The vertical singlet–triplet gap of nitrosyl fluoride, by partitioning

Nitrosyl fluoride, FNO, lies in the yz plane, with z pointing from N to O and F on the +y side. It has F–N = 1.48 Å, N–O = 1.14 Å and ∠FNO = 111°. Ĥ is the Coulomb Hamiltonian of 18 electrons (6 more are frozen) in 11 orbitals: 4a′² 5a′² 6a′² 7a′² 8a′² 1a″² 9a′² 2a″² 10a′² of Hartree–Fock (RHF) in cc-pVDZ, and the lowest 2 of the 3 virtual combinations closest to the STO-3G space. Its rounded integrals define a finite-basis problem, not the continuum one. Energies are in mEh, with totals counted from E(RHF) = −228.634 Eh. The Fock levels are 4a′ −1700 (44% on O), 5a′ −1561 (74% on F), 6a′ −989 (47% on O), 7a′ −800 (45% on O), 8a′ −779, 1a″ −738, 9a′ −624 (85% on F), 2a″ −615 (74% on F), 10a′ −508 (39% on O), 3a″ 107 (58% on N) and 11a′ 267 (59% on N). Percentages are uncertified weights of orbitals on atoms and, below, of vectors in excitations i → a of the RHF determinant (only the largest are listed). The active orbitals are then relaxed to minimize the mean energy of the two states below (CASSCF), and keep their names.

Bound G = E(triplet) − E(singlet) between the lowest states of each spin in these orbitals (labels in Cs), from growing sets of perturbatively selected configurations. Bounds are rounded outwards. Widths are taken from the printed bounds; other table entries, intermediate steps and diagnostics use unrounded values.

As an exception, the bounds on G come from the printed bounds on the two energies. The Ritz bound U is rounded up.

Each set starts from the heaviest configuration in its spin's lowest state, as found by an untimed diagonalization. The kept configurations give a Ritz bound U, with residual r. Replacing Ĥ's block among the others by anything smaller gives a lower bound, as a small Schur complement. Two choices are a flat floor q, and a scaled diagonal U + κ(D − U), with D each configuration's mean energy. The best q and κ are found from that whole block, and proved by Cholesky factorizations. For small r, the scaled bound is usually about U − e₂/κ, where e₂ = Σr²/(D − U) is the second-order correction.

The singlet (642 ¹A′ states) starts from RHF's occupations. Its largest second-order terms are 20.3 (1a″² → 3a″²), 18.4 (10a′² → 11a′²) and 17.4 (7a′ 1a″ → 3a″ 11a′). With a residual norm of 391.62 and q = 139, the flat bound is 73.01 − √(65.99² + 391.62²) ≈ −324.2.
kept | ms | U | ‖r‖ | q | flat bound | e₂ | κ | scaled bound | state that limits κ
1 | 210 | 7.1 | 392 | 139 | −324.2 | 135 | 0.21 | −278.5 | 52% 2a″ → 3a″
5 | 200 | −39.4 | 316 | 234 | −271.4 | 74.3 | 0.35 | −208.0 | 24% 9a′² → 3a″²
17 | 200 | −80.3 | 221 | 238 | −353.6 | 29.0 | 0.37 | −220.4 | 28% 9a′² → 3a″²
53 | 200 | −101.9 | 130 | 274 | −285.6 | 8.24 | 0.40 | −128.8 | 30% 9a′² → 3a″²
131 | 260 | −109.0 | 66.1 | 646 | −116.3 | 1.78 | 0.47 | −113.4 | 43% 9a′² 10a′ → 3a″² 11a′
290 | 430 | −110.76 | 23.1 | 881 | −111.38 | 0.177 | 0.59 | −111.10 | 36% 9a′² 10a′ → 3a″² 11a′
With 131 kept, the scaled bound is 2.4 under the uncertified −110.952, and the flat one 5.3. Plain U − e₂ is no bound: with 17 kept it gives −109.3, above that −110.952.

The triplet (744 ³A″ states) starts from 10a′ → 3a″. Left outside is a state that is 76% 9a′ → 3a″, too low for a useful κ. With a residual norm of 362.98 and q = 112, the flat bound is 115.27 − √(3.27² + 362.98²) ≈ −247.8.
kept | ms | U | ‖r‖ | q | flat bound | e₂ | κ | scaled bound | state that limits κ
1 | 140 | 118.6 | 363 | 112 | −247.8 | – | – | – | 76% 9a′ → 3a″
5 | 290 | 88.5 | 321 | 115 | −232.9 | 88.0 | 0.07 | −201.3 | 75% 9a′ → 3a″
19 | 280 | 45.9 | 237 | 248 | −192.8 | 38.9 | 0.35 | −77.0 | 26% 9a′ 2a″ → 3a″²
59 | 270 | 22.9 | 168 | 250 | −307.7 | 16.3 | 0.43 | −50.6 | 53% 2a″ → 11a′
148 | 320 | 8.8 | 82.2 | 649 | −5.2 | 3.20 | 0.53 | 1.6 | 31% 9a′² 2a″ → 3a″² 11a′
337 | 600 | 5.83 | 36.3 | 766 | 3.84 | 0.481 | 0.60 | 4.97 | 29% 1a″ 9a′² → 3a″² 11a′
With 148 kept, the scaled bound is 3.7 under the uncertified 5.323, and the flat one 11. Plain U − e₂ is no bound: with 19 kept it gives 7.0, above that 5.323. Ignoring the signs outside the kept 148, as Gershgorin's discs do, would cut κ from 0.53 to −0.84.

Factorizations show that no other symmetry of either spin in this space falls below its bound. Row by row, with the better lower bound, G lies in [−254.9, 397.1], [−161.9, 296.5], [3.3, 266.3], [51.3, 151.7], [110.6, 122.2] and [115.73, 116.93]. The last is [3.149, 3.182] eV, with a width of 1.0% of the uncertified |G| = 116.3 mEh. In this space the singlet is lower, as row 3 is the first to show.

Varying ∠FNO, with new orbitals and about 45% kept:
∠FNO | singlet | energy | triplet | energy | G
90° | ¹A′, 89% RHF's occupations | [−71.55, −70.91] | ³A″, 87% 10a′ → 3a″ | [31.91, 32.79] | [102.82, 104.34]
111° | ¹A′, 90% RHF's occupations | [−111.10, −110.76] | ³A″, 88% 10a′ → 3a″ | [4.97, 5.83] | [115.73, 116.93]
130° | ¹A′, 89% RHF's occupations | [−88.05, −87.46] | ³A″, 88% 10a′ → 3a″ | [1.1, 2.2] | [88.56, 90.25]
150° | ¹A′, 86% RHF's occupations | [−28.81, −28.04] | ³A″, 86% 10a′ → 3a″ | [15.8, 17.0] | [43.84, 45.81]
170° | ¹A′, 80% RHF's occupations | [40.0, 52.3] | ³A″, 82% 10a′ → 3a″ | [40.77, 41.60] | [−11.53, 1.60]

So G is higher at 111° than at any other value shown.